Error bounds on the dipole moment μ_z of 4-methylimidazole

4-Methylimidazole, C₄H₆N₂, has the SMILES Cc1c[nH]cn1, whose order numbers its heavy atoms. Its heavy atoms are held planar, with these (x, y, z) in Å and their images under x → −x: C1 (0, 0.23, 1.91), C2 (0, 0.13, 0.41), C3 (0, −0.99, −0.37), N4 (0, −0.54, −1.68), C5 (0, 0.83, −1.62), N6 (0, 1.26, −0.39), H on C1 (−0.88, 0.78, 2.27), H on C1 (0, −0.76, 2.37). The other hydrogens lie on the outer bisectors, with C–H = 1.09 Å and N–H = 1.01 Å. π means odd in x. Ĥ is the Coulomb Hamiltonian of 8 π electrons (36 more are frozen) in 7 orbitals: π₁² π₂² π₃² π₄² of Hartree–Fock (RHF) in cc-pVDZ, and the 3 virtual π combinations closest to the STO-3G space. Its rounded integrals define a finite-basis problem, not the continuum one. Energies are in mEh, with totals counted from E(RHF) = −263.877 Eh. The Fock levels are π₁ −597 (29% on N4), π₂ −542 (41% on C1), π₃ −385 (46% on N6), π₄ −308 (39% on C3), π₅ 282 (38% on C5), π₆ 343 (37% on C2) and π₇ 665 (47% each on C1 and H). Percentages are uncertified weights of orbitals on atoms (all H together) and, below, of vectors in excitations i → a of the RHF determinant (only the largest are listed).

ψ is the lowest of 490 ¹A′ states (in Cs), and A is the dipole moment μ_z, Σqz over all charges q, about the centre of nuclear charge (in D). Operators are projected on these states. Enclose ⟨A⟩ in ψ from the means E, a and standard deviations σ, Δ of Ĥ, A in trial states φ: the normalized Møller–Plesset wavefunctions through a given order. A sharp floor under the second level may be used. Bounds are rounded outwards. Widths are taken from the printed bounds; other table entries, intermediate steps and diagnostics use unrounded values.

As an exception, ratios quoted in the text come from the printed numbers. Bounds on sin θ and the margin after ± are rounded up, and the worst-case cos θ down.

The one-electron matrix of A has the rounded eigenvalues −12.24, −10.2, −3.06, 0.54, 0.77, 6.63, 6.98, and the frozen electrons add 4.04. Filling the unrounded ones from either end with 4 pairs gives A₋ = −45.9 ≤ A ≤ A₊ = 33.9. Shell by shell, RHF gives 4.043 (frozen electrons) + 2×1.205 (π₁) − 2×7.278 (π₂) + 2×2.453 (π₃) + 2×0.550 (π₄) ≈ −2.1. The determinant's Δ² = 2×2.70² (π₃ → π₅) + 2×2.66² (π₄ → π₆) + 2×0.637² (π₂ → π₇) + 2×0.602² (π₄ → π₅) + 2×0.518² (π₄ → π₇) + 2×0.517² (π₃ → π₆) + … ≈ 5.69², and its σ² = 239² is 13% π₂² → π₇², 9.5% π₄² → π₅² and 9.5% π₃ π₄ → π₅ π₆. The second ¹A′ level (28% π₄ → π₆), rounded down, is β = 269. A verified Cholesky factorization of Ĥ − β plus a rank-one term proves that only ψ lies below it (this step needs the whole matrix, and is not timed below).

Write ψ = φ cos θ + χ sin θ, with χ ⊥ φ. Any admixture of levels above β adds to the spread of φ's energy, so (Temple, Eckart) tan θ ≤ σ/(β − E), which for order 1 is 93.15/(269 + 48.3): at worst, sin θ = 0.2817 and cos θ = 0.9595. If B ⪰ 0 has mean b in φ, Cauchy–Schwarz gives ⟨B⟩ ≥ ⟨ψ|B|φ⟩²/b ≥ (b cos θ − Δ sin θ)²/b for a positive bracket (Weinhold). Here a = −2.09 and Δ = 5.215. For B = A + 45.9 the bracket is 43.81×0.9595 − 5.215×0.2817 = 40.57, so ⟨A⟩ ≥ −45.9 + 40.57²/43.81 ≈ −8.4. For B = 33.9 − A the bracket is 35.99×0.9595 − 5.215×0.2817 = 33.06, so ⟨A⟩ ≤ 33.9 − 33.06²/35.99 ≈ 3.6. Without Δ, the bound a ± (A₊ − A₋) sin θ = −2.09 ± 22.5 is 3.8 times as wide.

The same steps for each trial state, with the milliseconds taken to find it, give:
φ | dimension | ms | E | σ | a | Δ | sin θ ≤ | lower | upper
RHF | 1 | <0.1 | 0.0 | 239 | −2.09 | 5.69 | 0.665 | −26.8 | 19.1
order 1 | 91 | 0.4 | −48.3 | 93.2 | −2.09 | 5.22 | 0.282 | −8.4 | 3.6
order 2 | 420 | 0.6 | −55.8 | 42.6 | −2.07 | 5.06 | 0.131 | −4.2 | −0.1
order 3 | 490 | 0.8 | −57.3 | 20.6 | −2.04 | 5.00 | 0.0630 | −2.9 | −1.2
order 4 | 490 | 1 | −57.7 | 10.0 | −2.02 | 4.97 | 0.0307 | −2.37 | −1.68
order 6 | 490 | 1 | −57.8 | 2.33 | −2.00 | 4.96 | 0.00715 | −2.08 | −1.92
order 8 | 490 | 2 | −57.8 | 0.516 | −1.995 | 4.95 | 0.00158 | −2.011 | −1.979

The RHF value, −2.0948, is first excluded by order 6, and order 8 proves that correlation in this space raises ⟨A⟩ by 0.083 to 0.116 D. ⟨A⟩ is negative, as order 2 is the first to prove. The width at order 8 is 31% of 0.103, the distance from RHF's −2.095 to the uncertified true −1.992.

Diagonalization (uncertified) gives E₀ = −57.76 and ⟨A⟩ = −1.9925, and locates the slack. For some of the trial states, the table compares the bound on sin θ that an exact E₀ would allow with the true value, and then shows what the error χ is made of and how much it changes ⟨A⟩:
φ | E − E₀ | Eckart's √((E − E₀)/(β − E₀)) | true sin θ | χ | cosine of χ and (A − a)φ | linear term, sin 2θ ⟨χ, Aφ⟩ | ⟨A⟩ − a
order 1 | 9.5 | 0.18 | 0.11 | 85% doubles | 0.077 | 0.086 | 0.097
order 2 | 1.9 | 0.077 | 0.049 | 74% doubles | 0.15 | 0.073 | 0.076
order 3 | 0.43 | 0.037 | 0.023 | 66% doubles | 0.22 | 0.050 | 0.051
order 4 | 0.097 | 0.018 | 0.011 | 58% doubles | 0.28 | 0.031 | 0.031
order 6 | 0.0050 | 0.0040 | 0.0026 | 49% doubles | 0.38 | 0.0097 | 0.0097

At order 2, the bound on sin θ is 2.7 times the truth: it allows for an error only 327 above E₀, while the root-mean-square excitation is 864. For order 2, (A − a)φ is 95% singles and χ mainly doubles, and taking the two as parallel overstates the linear term 6.7-fold.

With order 8's sin θ ≤ 0.00158, other observables are bounded too:
observable | range | RHF | a | Δ | lower | upper
occupation of π₅, the number of electrons in that orbital | [0, 2] | 0 | 0.0620 | 0.312 | 0.0609 | 0.0630
electron repulsion, Σ1/r_ij over pairs of the 8 active electrons (in Eh) | [6.76, 9.55] | 7.3808 | 7.2782 | 0.296 | 7.2772 | 7.2792

Varying C1–C2 (moving its two sides rigidly), with new orbitals, order 8 gives:
C1–C2 | β − E | σ | sin θ ≤ | range | a | Δ | lower | upper
1.30 Å | 322 | 0.520 | 0.00162 | [−44, 31.9] | −1.969 | 5.15 | −1.986 | −1.952
1.50 Å | 327 | 0.516 | 0.00158 | [−45.9, 33.9] | −1.995 | 4.95 | −2.011 | −1.979
1.70 Å | 328 | 0.518 | 0.00158 | [−47.7, 35.9] | −1.939 | 4.83 | −1.955 | −1.924
1.80 Å | 328 | 0.520 | 0.00159 | [−48.6, 36.9] | −1.886 | 4.78 | −1.902 | −1.870